Delsarte–Yudin and Cohn–Woo three-point bounds for 7 particles on the sphere S³ with the Yukawa repulsion exp(−r)/r

N = 7 classical particles lie on the unit sphere in ℝ⁴, and r is the chord between two. The energy E sums exp(−r)/r over all 21 pairs, and E₀ is its minimum.

Bounds are rounded outwards (lower ones down, upper ones up). The percentages that pairs and triples leave or close come from the printed bounds.

Write exp(−r)/r as f(t), with t = x·y = 1 − r²/2. The zonal polynomials of S³ are P₁ = t, P₂ = (4t² − 1)/3, P₃ = 2t³ − t, P₄ = (16t⁴ − 12t² + 1)/5, … By the addition theorem, each structure factor S_k = 1 + (2/7) Σ_pairs P_k(t) is a sum of squares. For h = Σ c_k P_k,
E = 24.5 c₀ − 3.5 h(1) + Σ_pairs (f − h) + 3.5 Σ_(k≥1) c_k S_k,
so E₀ ≥ 24.5 c₀ − 3.5 h(1) if h ≤ f and c₁, c₂, … ≥ 0.

Where should h touch f? The uniform moments are ⟨t^j⟩ = 0, 1/4, 0, … If S₁ to S_m vanished, a particle's 6 partners would have Σ t^j = 7⟨t^j⟩ − 1 = −1, 3/4, −1, … up to j = m. Rule m, the Gauss or Radau quadrature for these sums, puts w partners at each root t of a polynomial. As f's derivatives are nonnegative, its Hermite interpolant there is an h ≤ f. Each has c_k ≥ 0, and proves E₀ ≥ 3.5 Σ w f. The last column is the rule's own 1 + Σ w P_(m+1)(t), which no real configuration can make negative. All entries are calculated from the unrounded t and w.
m | polynomial | t (w) | f(t) | lower bound | S_(m+1)
1 | 6t + 1 | −1/6 (6) | 0.1421 | 2.984 | −0.78
2 | (t + 1)(20t + 1) | −1 (0.74), −1/20 (5.26) | 0.06767, 0.1620 | 3.1588 | 0.53
At m = 3, 8t² + 12t + 1 has a root outside (−1, 1). Rule 2 has S₄ = 2.8, S₅ = 0.0035, S₆ = 1.0, S₇ = 0.52, S₈ = 2.3, and nothing negative up to k = 14, so by duality those degrees add nothing.

For an explicit h of degree 2, round the nodes to −1, 0, 0 (doubled where h is tangent). Calculated unrounded and shown to 5 decimals, f's divided differences are
order 0: 0.06767, 0.17191, 0.17191
order 1: 0.10424, 0.20751
order 2: 0.10327
h = 0.06767 + 0.10424(t + 1) + 0.10327(t + 1)t
= 0.17191 + 0.20751t + 0.10327t²
= 0.19773 + 0.20751 P₁ + 0.07745 P₂.
Here f − h = (t + 1)t² f⁽³⁾(ξ)/6 ≥ 0, h(1) = 0.48269 and E₀ ≥ 3.154.

Could real particles follow rule 2? Call its shells A, B. The polynomials ℓ_a = Σ ℓ_ak P_k that are 1 on shell a and 0 on the others are −0.0526 − 1.0526 P₁, 1.0526 + 1.0526 P₁. Sums of their products would be uniform averages, so a pair in shell c, at t, would carry 7 Σ ℓ_ak ℓ_bk P_k(t)/n_k − ℓ_a(1)δ_bc − ℓ_b(1)δ_ac triangles with the other sides a and b, where n_k = 1, 4 counts harmonics. The table uses the unrounded t and ℓ.
ab on c | Gram determinant | count
AA on A | −4 | 0.291
AB on A | −1.103 | −0.554
BB on A | −0.01 | 5.817
AA on B | −1.103 | −0.078
AB on B | −0.01 | 0.814
BB on B | 0.992 | 3.449
The count is negative for AB on A and AA on B. The count is positive, although a negative determinant forbids the triangle, for AA on A, BB on A and AB on B.

For three distinct particles x, y, z let u = x·y, v = x·z, p = y·z − uv and q = (1 − u²)(1 − v²). The zonal polynomials of the azimuths about x become Q₀ = 1, Q₁ = p, Q₂ = (3p² − q)/2, Q₃ = (5p³ − 3pq)/2, Q₄ = (35p⁴ − 30p²q + 3q²)/8, Q₅ = (63p⁵ − 70p³q + 15pq²)/8, … Averaged over triples, M_k[i, j] = 5⟨u^i v^j Q_k⟩ + ⟨u^(i+j) (1 − u²)^k⟩ is positive semidefinite, by the same addition theorem, and the Gram determinant requires q ≥ p². A semidefinite program adds this up to total degree D, and interval arithmetic verifies its bound.
D | moments | nearest shells t (w) with w > 0.06, uncertified | lower bound | seconds
4 | 10 | −1 (0.7), −0.31 (0.6), −0.02 (4.7) | 3.1749 | 0.09
6 | 22 | −0.92 (0.9), −0.17 (1.1), −0.0001 (4) | 3.18300 | 0.3
8 | 40 | −1 (0.5), −0.5 (0.9), 0 (4.5) | 3.18911 | 0.9
10 | 66 | −1 (0.5), −0.5 (0.9), 0 (4.5) | no gain | 0.8
12 | 101 | −1 (0.5), −0.5 (0.9), 0 (4.5) | no gain | 1.6

The best of 1000 numerical descents has, numerically, 2 kinds of site (4 + 3). Its pairs lie at t = −1 (×2), −1/2 (×3), 0 (×16), where f = 0.06767, 0.1021, 0.1719. Its verified energy gives 3.18911 ≤ E₀ ≤ 3.19233. Random positions average 6.120, so the correlation energy (the amount that the upper bound saves) is 2.928. Pairs alone leave 1.1% of the correlation energy. Triples close 48.0% of that at D = 4, 72.2% at D = 6, 90.4% at D = 8, 90.4% at D = 10 and 90.4% at D = 12, leaving 0.11%.

At D = 6 the gain over pairs (uncertified) falls to 25% without M₁ and 34% without M₂. It stays above 95% without any one of q ≥ p², M₀ and M₃. At D = 8, S₁ to S₄ are 0, 0.030, 0.68, 2.3 in the relaxed optimum (where 0 means under 10⁻⁴) and 0, 0.048, 0.64, 2.3 in the trial. On the trial, the certificate's slack comes from M₂ (over 99%) and smaller terms (under 1%). No pair's slack can exceed the gap, so interval bounds on it show that a ground state has every r in [0.75, 0.99] or [1.13, 2].